Free energy of the hard-core lattice gas on the maple-leaf lattice with two types of bond

The infinite maple-leaf lattice has sites A to F in each cell (x,y). With a bare letter meaning cell 0, the bonds of type 1 are the translates of A–B, A–C, A–D, A–E(0,−1), B–C, B–D(−1,0), B–F(0,−1), C–E(−1,0), C–F, D–E, D–F and E–F; those of type 2 are the translates of A–F(0,−1), B–E(−1,0) and C–D. Each site holds n = 0 or 1 particles. The Boltzmann weight has a factor (1 − nᵢnⱼ) for each bond of type 1 and 2^(nᵢnⱼ) for each bond of type 2. Z sums these weights on a box of N sites with free boundaries. Bound p = lim (ln Z)/N, which is −βf per site.

Bounds are rounded outwards (lower ones down, upper ones up). Gaps and percentages come from the printed numbers.

Give the states 0, 1 independent probabilities (2/5, 3/5) on A and F; (1, 0) on B, C, D and E, which breaks no exclusion. By Gibbs–Bogoliubov, p is at least any state's entropy plus its mean log weight, here 0.22434 + (3/50) ln 2, so p ≥ 0.2659.

Order the sites by y, then x, then letter, and write the weight as a product of one factor W per site, which depends on that site and on a few earlier ones, its shield. Summing over the last site turns its W into a number R(shield), and so on backwards, so each site multiplies Z by between min R and max R. Moving a positive factor from some sites in one W to their translates in another leaves p unchanged, and can make R more even. Each site is numbered 0, and its shield 1, 2, … is the first k of its list, but always includes those before the semicolon, with which it interacts.
A: F(0,−1), E(0,−1); E(−1,0), D(−1,0), F(1,−1), E(1,−1), F(2,−1), F(−1,0), E(2,−1), F(3,−1)
B: A, E(−1,0), D(−1,0), F(0,−1); F(1,−1), E(1,−1), F(−1,0), F(2,−1), E(2,−1), F(−2,0)
C: B, A, E(−1,0); F(1,−1), E(1,−1), F(−1,0), F(2,−1), E(2,−1), F(−2,0), E(−2,0)
D: C, A; F(1,−1), E(1,−1), F(2,−1), E(−1,0), F(−1,0), E(2,−1), F(3,−1), F(−2,0)
E: D; C, F(1,−1), E(1,−1), F(2,−1), E(−1,0), F(−1,0), E(2,−1), F(3,−1), F(−2,0)
F: E, D, C; E(−1,0), F(−1,0), F(2,−1), F(−2,0), E(−2,0), F(1,−1), E(1,−1)
States that break an exclusion within the shield cannot occur, and are left out.

With nothing moved, only the sites that interact with site 0 matter.
A: With the exclusion already obeyed on 1–2, W = (1 − n₀n₂) · 2^(n₀n₁), so R(00) = 2, R(01) = 1, R(10) = 1 + 2 = 3.
B: With the exclusion already obeyed on 2–3, W = (1 − n₀n₁)(1 − n₀n₃)(1 − n₀n₄) · 2^(n₀n₂), so R(0000) = 2, R(0100) = 1 + 2 = 3, and otherwise R = 1.
C: With the exclusion already obeyed on 1–2, W = (1 − n₀n₁)(1 − n₀n₂)(1 − n₀n₃), so R(000) = 2, and otherwise R = 1.
D: With the exclusion already obeyed on 1–2, W = (1 − n₀n₂) · 2^(n₀n₁), so R(00) = 2, R(01) = 1, R(10) = 1 + 2 = 3.
E: W = (1 − n₀n₁), so R(0) = 2, R(1) = 1.
F: With the exclusion already obeyed on 1–2, W = (1 − n₀n₁)(1 − n₀n₂)(1 − n₀n₃), so R(000) = 2, and otherwise R = 1.
Hence 1 × 1 × 1 × 1 × 1 × 1 ≤ e^(6p) ≤ 3 × 3 × 2 × 3 × 2 × 2, and 0.000 ≤ p ≤ 0.896.

At k = 1, move factors from 2 of A to 0 of E; 2 of B to 0 of E; 4 of B to 0 of F; 2 of C to 0 of A; 1 of C to 0 of B; 3 of C to 0 of E; 2 of D to 0 of A; 1 of E to 0 of D; 1,3 of C to 0,2 of B and 2,3 of C to 1,2 of B.
A: With the exclusion already obeyed on 1–2, W = (1 − n₀n₂) · 2^(n₀n₁) · (5/4)^n₂ · (5/9)^n₀ · (5/11)^n₀, so R(00) = 1 + 25/99 = 124/99, R(01) = 5/4, R(10) = 1 + 50/99 = 149/99.
B: With the exclusion already obeyed on 2–3, W = (1 − n₀n₁)(1 − n₀n₃)(1 − n₀n₄) · 2^(n₀n₂) · (3/5)^(−n₁n₂ + n₂ − n₄) · (7/13)^n₀ · (7/4)^(n₀n₂), so R(0000) = 1 + 7/13 = 20/13, R(0010) = R(0101) = R(1000) = R(1010) = R(1100) = 1, R(0100) = 3/5 + 147/130 = 45/26, and otherwise R = 5/3.
C: With the exclusion already obeyed on 1–2, W = (1 − n₀n₁)(1 − n₀n₂)(1 − n₀n₃) · (9/5)^(n₂ + n₃) · (13/7)^n₁ · (4/7)^(n₁n₃) · (3/5)^(n₂n₃), so R(000) = 2, R(001) = R(010) = 9/5, R(011) = 243/125, R(100) = 13/7, R(101) = 468/245.
D: With the exclusion already obeyed on 1–2, W = (1 − n₀n₂) · 2^(n₀n₁) · (11/5)^n₂ · (4/7)^n₀, so R(00) = 1 + 4/7 = 11/7, R(01) = 11/5, R(10) = 1 + 8/7 = 15/7.
E: W = (1 − n₀n₁) · (4/5)^n₀ · (5/3)^n₀ · (5/9)^n₀ · (7/4)^n₁, so R(0) = 1 + 20/27 = 47/27, R(1) = 7/4.
F: With the exclusion already obeyed on 1–2, W = (1 − n₀n₁)(1 − n₀n₂)(1 − n₀n₃) · (3/5)^n₀, so R(000) = 1 + 3/5 = 8/5, and otherwise R = 1.
Hence 5/4 × 1 × 9/5 × 11/7 × 47/27 × 1 ≤ e^(6p) ≤ 149/99 × 45/26 × 2 × 11/5 × 7/4 × 8/5, and 0.302 ≤ p ≤ 0.579.

Next, arbitrary moved factors are optimized for each side separately, the lower one by a local search. The upper bound is then the Markov entropy decomposition, which replaces the entropy per site by that of a site given its shield. Gaps are relative to Δ ≈ 0.427, the midpoint of the best bounds.
k | shield states | p ≥ | p ≤ | gap/Δ | time
1 | 32 | 0.407 | 0.450 | 10% | 0.2 s
2 | 34 | 0.412 | 0.440 | 6.6% | 0.2 s
3 | 44 | 0.420 | 0.437 | 4.0% | 0.2 s
4 | 63 | 0.4221 | 0.4291 | 1.6% | 0.2 s
6 | 186 | 0.42624 | 0.42706 | 0.19% | 0.3 s
8 | 501 | 0.426637 | 0.426714 | 0.018% | 1 s
10 | 1,665 | 0.426658 | 0.426681 | 0.0054% | 12 s

The Bethe approximation, 0.4221, lies 1.1% of Δ below the best lower bound. At k = 8, the upper bound is 0.896 with nothing moved, 0.4688 with one-site factors, 0.43234 with pairs, 0.426744 with triples and 0.426714 with four-site factors, as with all factors.

The local distribution that attains the k = 10 upper bound has, uncertified, ⟨nᵢnⱼ⟩ = 0.108 on type 2 and ⟨nᵢ⟩ = 0.230, against 0.120 and 0.200 in the product state. With an added weight w^(nᵢ) for each site, w = 100/101 gives p ≤ 0.424398 and w = 101/100 gives p ≤ 0.428969. As p is convex in ln w, with slope ⟨nᵢ⟩, chords to p ≥ 0.426658 prove 0.2271 ≤ ⟨nᵢ⟩ ≤ 0.2323, averaged over sites.